Temple and Schur bounds for Fe₄ as a sulfide-bridged cubane

Sites 1, 2, 4 are Fe²⁺ (s = 2); site 3 is Fe³⁺ (s = 5/2). H = Σ J Sᵢ·Sⱼ over 6 bonds (model values, cm⁻¹):
J = 250 on 2–3
J = 200 on 3–4
J = 180 on 1–3
J = 55 on 1–4
J = 50 on 1–2, 2–4
Bound E(S), the lowest energy of total spin S, and find the ground state's spin.

Bounds are rounded outwards (lower ones down, upper ones up), and the squared elements w and the terms of Schur's sum are rounded up. Errors and differences come from the printed numbers.

With S(…) summing spins, H is H₀ = 55 S₁·S₄ + 50 S(1,4)·S₂ + 200 S(1,2,4)·S₃ plus V = −20 S₁·S₃ + 50 S₂·S₃. If S(1,4) and S(1,2,4) have spins a and b, H₀ has Kambe's levels ε = 2.5 a(a+1) − 75 b(b+1) + 100 S(S+1) − 1355. Piece by piece,
  −20 S₁·S₃ ≥ −20×2×(5/2) = −100
  50 S₂·S₃ ≥ −50×2×(5/2 + 1) = −350
So V ≥ −100 − 350 = −450.

By Weyl, a sector's nth level is at least its nth ε − 450; ρ is this bound for n = 2. Its first Kambe state has ⟨H⟩ = η ≥ E, where each bond of V adds J × projection factors × the dot product of the groups it joins. V's squared elements w to other states follow from 6j symbols, and only nonzero ones are listed. Temple gives E ≥ η − Σw/(ρ − η) if η < ρ. The Schur complement gives E ≥ L if L < ρ and Σ w/(ε − 450 − L) ≤ η − L.

S = 7/2, 18 multiplets: (a, b) = (4, 6) at ε = −2880, (3, 5) at −2000, (4, 5) at −1980, (2, 4) at −1265, …
  η = −2880 − 20×(1/3)×(−35/2) + 50×(1/3)×(−35/2) = −3055, and ρ = −2450.
  To (3, 5) at −2000: w = 20²×455/264 < 689.4
  To (4, 5) at −1980: w = (−20 − 2×50)²×455/792 < 8273
  Temple: E ≥ −3055 − 8962.4/605 ≥ −3069.82.
  Schur: L = −3069.06 works, as 689.4/619.06 + 8273/639.06 ≤ 1.114 + 12.946 = 14.06 ≤ 14.06.

S = 5/2, 18 multiplets: (a, b) = (3, 5) at ε = −2700, (4, 5) at −2680, (2, 4) at −1965, (3, 4) at −1950, …
  η = −2700 − 20×(3/10)×(−15) + 50×(2/5)×(−15) = −2910, and ρ = −3130.
  To (4, 5) at −2680: w = 20²×3/4 = 300
  To (2, 4) at −1965: w = 20²×55/21 < 1048
  To (3, 4) at −1950: w = (−20 − 2×50)²×11/24 = 6600
  To (4, 4) at −1930: w = 20²×1/168 < 2.381
  Temple fails, as η ≥ ρ.
  Schur: L = −3131.43 works, as 300/1.43 + 1048/716.43 + 6600/731.43 + 2.381/751.43 ≤ 209.791 + 1.463 + 9.024 + 0.004 = 220.282 ≤ 221.43.

S = 3/2, 15 multiplets: (a, b) = (2, 4) at ε = −2465, (3, 4) at −2450, (4, 4) at −2430, (1, 3) at −1875, …
  η = −2465 − 20×(1/4)×(−25/2) + 50×(1/2)×(−25/2) = −2715, and ρ = −2900.
  To (3, 4) at −2450: w = 20²×125/56 < 892.9
  To (1, 3) at −1875: w = 20²×81/32 = 1012.5
  To (2, 3) at −1865: w = (−20 − 2×50)²×135/448 < 4340
  To (3, 3) at −1850: w = 20²×9/392 < 9.184
  Temple fails, as η ≥ ρ.
  Schur: L = −2904.94 works, as 892.9/4.94 + 1012.5/579.94 + 4340/589.94 + 9.184/604.94 ≤ 180.749 + 1.746 + 7.357 + 0.016 = 189.868 ≤ 189.94.

Diagonalization certifies −3064.1300 ≤ E(7/2) ≤ −3064.1299. Errors from that upper end, relative to η − E ≈ −3055 + 3064.1299 = 9.1299, with Schur and Ritz keeping the lowest Kambe states exactly:
  Weyl: ≥ −3330 (2912%)
  Temple: ≥ −3069.82 (62%)
  1 state: ≥ −3069.06 (54%), ≤ −3055 (100%)
  2 states: ≥ −3068.84 (52%), ≤ −3055.77 (92%)
  3 states: ≥ −3064.174 (0.48%), ≤ −3063.98 (1.6%)
  5 states: ≥ −3064.168 (0.42%), ≤ −3064.01 (1.3%)
  9 states: ≥ −3064.1303 (<0.01%), ≤ −3064.1287 (0.013%)
Second-order perturbation theory, −3055 − 689.4/880 − 8273/900 ≈ −3064.98, is too low by 9.3% of η − E.

For other spins Weyl gives E(1/2) ≥ −2625 from (1, 3), E(9/2) ≥ −2430 from (4, 6), E(11/2) ≥ −1330 from (4, 6), and no less for the rest. That leaves S = 5/2 and 7/2 open. With every sector diagonalized, E(7/2) ≤ −3064.1299 and any other spin has E ≥ −2922.217, so 7/2 is lowest, by at least 141.9129 cm⁻¹.